Thermal correlation of the spin-½ anisotropic XY antiferromagnet in a field on the three-leg ladder at T = 10

The infinite three-leg ladder has sites A, B and C in each cell (x). With a bare letter meaning cell 0, the bonds of type 1 are the translates of A–A(1), B–B(1) and C–C(1); those of type 2 are the translates of A–B and B–C. Each site has Pauli matrices X, Y, Z, and H is the sum of 2 XᵢXⱼ + YᵢYⱼ over bonds of type 1, XᵢXⱼ + (1/2) YᵢYⱼ over bonds of type 2 and −2 Zᵢ over sites. Bound ⟨X₁X₂⟩, where spin 1 is on A and spin 2 is on A(1), in any equilibrium state at temperature T = 10 that has all of H's symmetries.

Bounds are rounded outwards (lower ones down, upper ones up), unless marked "about". Gaps come from the printed numbers.

In equilibrium no local operator a can lower the free energy, which gives the energy–entropy balance ⟨a†[H,a]⟩/T ≥ ⟨a†a⟩ ln(⟨a†a⟩/⟨aa†⟩). The right side is convex, and so at least its tangent (1 + t)⟨a†a⟩ − c⟨aa†⟩ whenever c ≥ eᵗ.

Number the nearby sites 3 = A(−1), 4 = B, 5 = A(2), 6 = B(1). Then [H, X₁] = −2iZ₁Y₂ − 2iZ₁Y₃ − iZ₁Y₄ − 4iY₁ and [H, Z₁] = −4iY₁X₂ − 4iY₁X₃ + 2iX₁Y₂ + 2iX₁Y₃ − 2iY₁X₄ + iX₁Y₄, and so on. Symmetry, with complex conjugation, reduces the averages needed below to m₁ = ⟨X₁X₂⟩, m₂ = ⟨Z₁⟩, m₃ = ⟨Y₁Y₂⟩, m₄ = ⟨Y₁Y₄⟩, m₅ = ⟨Z₁Y₂Y₃⟩, m₆ = ⟨Z₁Y₂Y₄⟩, m₇ = ⟨X₁X₄⟩, m₈ = ⟨Z₁X₂X₃⟩, m₉ = ⟨Z₁X₂X₄⟩, m₁₀ = ⟨X₂X₃⟩, m₁₁ = ⟨X₂X₄⟩, m₁₂ = ⟨Z₁Z₂⟩, m₁₃ = ⟨Y₂Y₃⟩ and m₁₄ = ⟨Y₂Y₄⟩. Each inequality is scaled to whole numbers.

For a lower bound:
a = X₂ − iY₂ + X₁Z₂ has ⟨a†a⟩ = 3 − 2m₁ + 2m₂, ⟨aa†⟩ = 3 + 2m₁ − 2m₂ and ⟨a†[H,a]⟩ = 16 − 20m₁ + 18m₂ − 12m₃ − 3m₄ − 2m₅ − m₆ − 4m₇ + 4m₈ + 2m₉ + 8m₁₀ + 4m₁₁, and with t = 1, c = 11/4 gives 77 + 150m₁ − 154m₂ − 24m₃ − 6m₄ − 4m₅ − 2m₆ − 8m₇ + 8m₈ + 4m₉ + 16m₁₀ + 8m₁₁ ≥ 0.
a = Z₂ − iX₁Y₂ − iY₁X₂ + Z₁ has ⟨a†a⟩ = 4 − 4m₁ + 4m₃ + 4m₁₂, ⟨aa†⟩ = 4 + 4m₁ − 4m₃ + 4m₁₂ and ⟨a†[H,a]⟩ = 8 − 24m₁ + 32m₂ − 4m₄ − 8m₇ + 16m₁₀ + 8m₁₁ + 8m₁₂ − 8m₁₃ − 4m₁₄, and with t = 1, c = 11/4 gives 19 + 83m₁ + 16m₂ − 95m₃ − 2m₄ − 4m₇ + 8m₁₀ + 4m₁₁ + 19m₁₂ − 4m₁₃ − 2m₁₄ ≥ 0.
a = −iY₂ + X₁Z₂ + iY₁ − Z₁X₂ has ⟨a†a⟩ = 4 − 4m₁ − 4m₃ − 4m₁₂, ⟨aa†⟩ = 4 + 4m₁ − 4m₃ + 4m₁₂ and ⟨a†[H,a]⟩ = 16 − 32m₁ − 24m₃ − 4m₄ − 8m₇ + 16m₁₀ + 8m₁₁ − 16m₁₂ + 8m₁₃ + 4m₁₄, and with t = 1, c = 11/4 gives 23 + 79m₁ − 27m₃ − 2m₄ − 4m₇ + 8m₁₀ + 4m₁₁ + 87m₁₂ + 4m₁₃ + 2m₁₄ ≥ 0.
a = Z₂ − iX₁Y₂ + iY₁X₂ − Z₁ has ⟨a†a⟩ = 4 − 4m₁ − 4m₃ − 4m₁₂, ⟨aa†⟩ = 4 + 4m₁ + 4m₃ − 4m₁₂ and ⟨a†[H,a]⟩ = 24 − 40m₁ − 32m₃ − 4m₄ − 8m₇ + 16m₁₀ + 8m₁₁ − 24m₁₂ + 8m₁₃ + 4m₁₄, and with t = 3/2, c = 9/2 gives 26 + 60m₁ + 62m₃ − m₄ − 2m₇ + 4m₁₀ + 2m₁₁ − 26m₁₂ + 2m₁₃ + m₁₄ ≥ 0.
Added with weights 1, 10, 3, 17, these make 778 + 2237m₁ + 6m₂ − m₃ − 49m₄ − 4m₅ − 2m₆ − 94m₇ + 8m₈ + 4m₉ + 188m₁₀ + 94m₁₁ + 9m₁₂ + 6m₁₃ + 3m₁₄ ≥ 0. As no m exceeds 1 in size, m₁ ≥ −1246/2237, about −0.557.

For an upper bound:
a = −iY₂ has ⟨a†a⟩ = 1, ⟨aa†⟩ = 1 and ⟨a†[H,a]⟩ = −8m₁ + 4m₂ − 2m₇, and with t = 0, c = 1 gives −4m₁ + 2m₂ − m₇ ≥ 0.
a = X₂ − iY₂ has ⟨a†a⟩ = 2 + 2m₂, ⟨aa†⟩ = 2 − 2m₂ and ⟨a†[H,a]⟩ = 8 − 8m₁ + 8m₂ − 4m₃ − m₄ − 2m₇, and with t = 1/2, c = 5/3 gives 34 − 24m₁ − 166m₂ − 12m₃ − 3m₄ − 6m₇ ≥ 0.
Added with weights 82, 1, these make 34 − 352m₁ − 2m₂ − 12m₃ − 3m₄ − 88m₇ ≥ 0. As no m exceeds 1 in size, m₁ ≤ 139/352, about 0.395.

Imposing this for every a on k connected sites, at 12 equally spaced t up to ±1.1, with stationarity and positive density matrices on k + 1 sites, is a semidefinite program. Gaps are relative to the size of a 14-site cluster's uncertified −0.19.
k | shapes of k sites | unknown averages | m₁ ≥ | m₁ ≤ | gap | time
1 | 2 | 11 | −1.000 | 0.348 | 709% | 0.2 s
2 | 3 | 52 | −0.369 | −0.062 | 162% | 0.5 s
3 | 5 | 324 | −0.265 | −0.137 | 67% | 13 s

At k = 3, the range is [−0.897, 0.897] without the balance inequalities, [−0.724, −0.131] with only the negative t, [−0.268, −0.112] with only the positive t, and [−0.273, −0.135] with four t up to ±0.9. Leaving out stationarity gives [−0.273, −0.129]. At other temperatures, with the t spaced to suit, it is [−0.054, −0.046] at T = 40, [−0.115, −0.085] at T = 20, [−0.580, −0.168] at T = 5 and [−0.850, −0.147] at T = 5/2.